⁵²Fe in the f7/2–p3/2 shell model with pairing and quadrupole forces, spin 1

⁵²Fe is modelled as six protons and six neutrons outside an inert ⁴⁰Ca core, in the finite basis of the orbits 0f7/2 and 1p3/2 at ε = 0 and 2.1 MeV. They interact only through isovector pairing of time-reversed states, with G = 0.4 MeV (so that a J = 0 pair in one orbit gains (j + ½)G), and the force −0.12 MeV·(r₁r₂/b²)² P₂(cos θ₁₂) between distinct nucleons, for oscillator orbitals of length b. Bound E, the lowest of the 3,283 levels with spin I = 1.

Bounds are rounded outwards (lower ones down, upper ones up). Gaps come from the printed numbers, and each set of other percentages is rounded to sum to 100%, counting any unlisted rest.

Diagonal elements of the interaction V, in MeV:
f7/2–f7/2, J = 0…7: −2.18, −0.47, −0.27, −0.03, 0.19, 0.30, 0.19, −0.27
f7/2–p3/2, J = 2…5: −0.33, 0.05, 0.49, −0.59 (T = 0) and −0.36, 0.18, 0.12, 0.27 (T = 1)
p3/2–p3/2, J = 0…3: −1.29, −0.10, 0.29, −0.10
Between J = 0 pairs in f7/2, p3/2, V ≈ [−2.18, −1.74; −1.74, −1.29].

Average over all determinants of protons (f7/2)⁶, neutrons (f7/2)⁶. Pair counts times means of the unrounded V, isospin 0 then 1, are 20.25·(−0.06429) + 45.75·0.02551 for f7/2–f7/2. With Σε = 0, this centroid, taken without regard to spin, is −0.13.

H is the sum over 66 pairs of V + (ε₁ + ε₂)/11, whose lowest eigenvalues, with their (J, T), are at least −3.397 (0, 1), −0.748 (1, 0), −0.661 (5, 0) and −0.650 (2, 1). So E ≥ 66·(−3.397) ≥ −224.21. By Yang's bound one pair state holds at most 12·14/(2·24) = 7/2 pairs, so filling the multiplets gives E ≥ (21/2)·(−3.397) + (21/2)·(−0.748) + (77/2)·(−0.661) + (13/2)·(−0.650) ≥ −73.20.

Minimizing ⟨H⟩ over two-body density matrices that obey necessary conditions gives a lower bound. Coupled to good angular momentum, the matrix has 30 entries, with ⟨I²⟩ = 2 (which fixes the spin only on average). D, Q and G require ⟨O†O⟩ ≥ 0 for O = aa, a†a† and a†a, and T1 and T2 require ⟨O†O + OO†⟩ ≥ 0 for a†a†a† and a†a†a, in blocks labelled by the rank and isospin of O. Where a row's optimum clearly violates a block not yet imposed, one is named.
conditions | blocks, largest size | E ≥ | gap | violated eigenvalue | time
D | 12, 3 | −138.50 | 2380% | G(1, 0): −4.8 | 10 ms
DQ | 24, 3 | −138.47 | 2379% | G(1, 0): −5.0 | 20 ms
DG | 28, 4 | −20.83 | 271% | Q(4, 1): −0.031 | 40 ms
DQG | 40, 4 | −20.40 | 263% | T2(5/2, 1/2): −0.34 | 40 ms
+T1 | 58, 12 | −15.49 | 175% | T2(7/2, 1/2): −0.11 | 90 ms
+T2 | 79, 34 | −12.19 | 116% | – | 0.3 s
From above, diagonalization (64,432 states, 39 s) gives −5.71. So −12.19 ≤ E ≤ −5.71 MeV, with the lower bound from the +T2 row, whose own certificate isn't printed. Gaps to that upper bound are shares of 5.58 MeV, the trial state's gain below the centroid.

In the trial state, the DQG certificate's squares make up its gap of 14.69 MeV (G 86%, Q 12%, D 2%). Of its 16 G blocks, these matter most. Listed, from unrounded values, are the lowest eigenvalue at the DQ optimum, the MeV lost if the block is dropped, its squares' value in the trial state, and the main transitions in its leading square.
block | eigenvalue | loss | value | transitions
(0, 1) | −1.87 | 3.1 | 0.42 | 55% f7/2→f7/2, 45% p3/2→p3/2
(3, 0) | −5.00 | 2.7 | 1.80 | 62% p3/2→p3/2, 23% f7/2→f7/2, 10% p3/2→f7/2
(5, 0) | −3.09 | 1.9 | 2.52 | 53% p3/2→f7/2, 40% f7/2→p3/2, 7% f7/2→f7/2
(1, 1) | −2.73 | 0.93 | 1.85 | 93% f7/2→f7/2, 7% p3/2→p3/2
(1, 0) | −5.00 | 0.84 | 0.19 | 90% f7/2→f7/2, 10% p3/2→p3/2
(2, 1) | −0.70 | 0.81 | 0.88 | 44% f7/2→f7/2, 37% p3/2→f7/2, 18% p3/2→p3/2
(4, 0) | −3.09 | 0.65 | 0.41 | 82% p3/2→f7/2, 18% f7/2→f7/2
(3, 1) | −1.33 | 0.63 | 1.71 | 37% p3/2→p3/2, 25% f7/2→f7/2, 22% p3/2→f7/2

The orbits' occupations (uncertified), and the number of pairs in the fullest J = 0 isotriplet:
optimum | f7/2 | p3/2 | pairs
DQ | 8.00 | 4.00 | 40.79
DQG | 8.49 | 3.51 | 4.39
+T1 | 10.06 | 1.94 | 4.24
+T2 | 10.36 | 1.64 | 3.49
diagonalization | 10.62 | 1.38 | 1.96

With ⟨H⟩ ≤ −5.7 (just above the upper bound) added, the last rung proves that the lowest state has, on average, 6.79 to 12.00 nucleons in f7/2 and 0.00 to 5.21 in p3/2.